How much charge puts KF²⁷⁺'s 5gγ level at −12.5?

An electron in ℝ³ has H = −½Δ − λ(19/r_A + 9/r_B) in atomic units, with A and B fixed 0.2 apart. 5gγ is the lowest level with axial angular momentum 4. We enclose the coupling λ at which its energy is −12.5.

Bounds are rounded outwards (lower ones down, upper ones up), and the denominator ⟨P·WP⟩ is rounded down. Gaps come from the printed bounds.

Put ξ = (r_A+r_B)/0.2, η = (r_B−r_A)/0.2 and ψ = (x+iy)⁴e^(−0.5ξ)P(ξ,η), with AB along z. Times 2r_Ar_B, the equation becomes LP = λWP, with W = 5.6ξ + 2η ≥ 3.6 and
LP = −(ξ²−1)(P_ξξ − P_ξ) − 10ξ(P_ξ − 0.5P) − (1−η²)(P_ηη − 0.25P) + 10ηP_η.
L is symmetric for the weight [(ξ²−1)(1−η²)]⁴e^(−ξ), under which ξ and η are independent, with ⟨ξ⟩ = 2431/266, ⟨ξ²⟩ = 12288/133, ⟨η²⟩ = 1/11, ⟨η⁴⟩ = 3/143 and ⟨η⁶⟩ = 1/143.

λ is the lowest eigenvalue of this problem, and Temple's bound needs a floor ρ under the second. The values of 1/λ are the eigenvalues of the attraction relative to −½Δ + 12.5. For one charge Z they are (1/5)Z times 1/5 (once), 1/6, 1/7, …, from hydrogen's levels at m = 4. By Weyl's inequality, the sum's second is at most A's second plus B's first. So 1/λ₂ ≤ (19/5)(1/6) + (9/5)(1/5), and ρ = 150/149 will do. Adding the two top ones already gives λ ≥ 25/28.

L acts as
L(1) = 0.25 + 5ξ − 0.25η²,
L(η) = 10.25η + 5ξη − 0.25η³,
so P = 5 + η has LP = 1.25 + 25ξ + 10.25η + 5ξη − 1.25η² − 0.25η³ and WP = 28ξ + 10η + 5.6ξη + 2η².
Then ⟨P·LP⟩/⟨P·WP⟩ ≈ 1153.150/1285.944, the mean, is between 0.89673 and 0.89674, so λ ≤ 0.89674. The residual f = LP − 0.9WP is
1.25 − 0.2ξ + 1.25η − 0.04ξη − 3.05η² − 0.25η³.
Averaged over η, f² is about 1.194 − 0.3978ξ + 0.04015ξ², and its exact coefficients give ⟨f²⟩ ≤ 1.27. The variance is at most ⟨f²/W⟩/⟨P·WP⟩, and W ≥ 3.6 puts that under 1.27/(3.6×1285.944) ≤ 0.000275. Temple's bound, mean − variance/(ρ − mean), is λ ≥ 0.89673 − 0.000275/(150/149 − 0.89674) ≥ 0.8942.

Goerisch's device recovers what W ≥ 3.6 wastes: for any polynomial w, ⟨f²/W⟩ ≤ 2⟨fw⟩ − ⟨Ww²⟩ + ⟨(f−Ww)²⟩/3.6. From 0.353 at w = 0, the best w of degrees (0,1) in ξ and η gives 0.0777 (λ ≥ 0.89618), (1,2) gives 0.0257 (λ ≥ 0.89654), (1,4) gives 0.0257 (λ ≥ 0.89654), (2,6) gives 0.0219 (λ ≥ 0.89657) and (4,8) gives 0.0209 (λ ≥ 0.89658).

At w = 0, dropping any term but the 5 from 5 + η leaves [0.880, 0.898] without η.

Lehmann's method maximizes Temple's bound over all P of given degrees in ξ and η, still with ρ = 150/149. The small w has the same degrees as P, and the large w, which the gap refers to, one more in ξ and two more in η. Each row raises whichever degree turns out to help more.
degrees | λ ≥ (small w) | λ ≥ (large w) | λ ≤ | gap/λ | time
(0,0) | 0.8825 | 0.8958 | 0.8973 | 0.17% | 2 ms
(0,1) | 0.896346 | 0.896662 | 0.896727 | 0.0072% | 3 ms
(1,1) | 0.896522 | 0.896692 | 0.896719 | 0.0030% | 7 ms
(1,2) | 0.8966843 | 0.8967055 | 0.8967147 | 0.0010% | 10 ms
(2,2) | 0.8967065 | 0.8967115 | 0.8967141 | 0.00029% | 30 ms
(3,2) | 0.89671124 | 0.89671312 | 0.89671394 | 9.1×10⁻⁵% | 40 ms
(4,2) | 0.89671248 | 0.89671358 | 0.89671392 | 3.8×10⁻⁵% | 80 ms
(5,2) | 0.89671285 | 0.89671374 | 0.89671392 | 2.0×10⁻⁵% | 0.1 s
(5,3) | 0.89671368 | 0.89671380 | 0.89671391 | 1.2×10⁻⁵% | 0.2 s

By scaling, charges 19 and 9 at the distance 0.2λ have the energy (−12.5)/λ². By the virial theorem, distance times energy falls as they part, so KF²⁷⁺ at 0.2 has 5gγ below (−12.5)/0.896714 ≤ −13.93.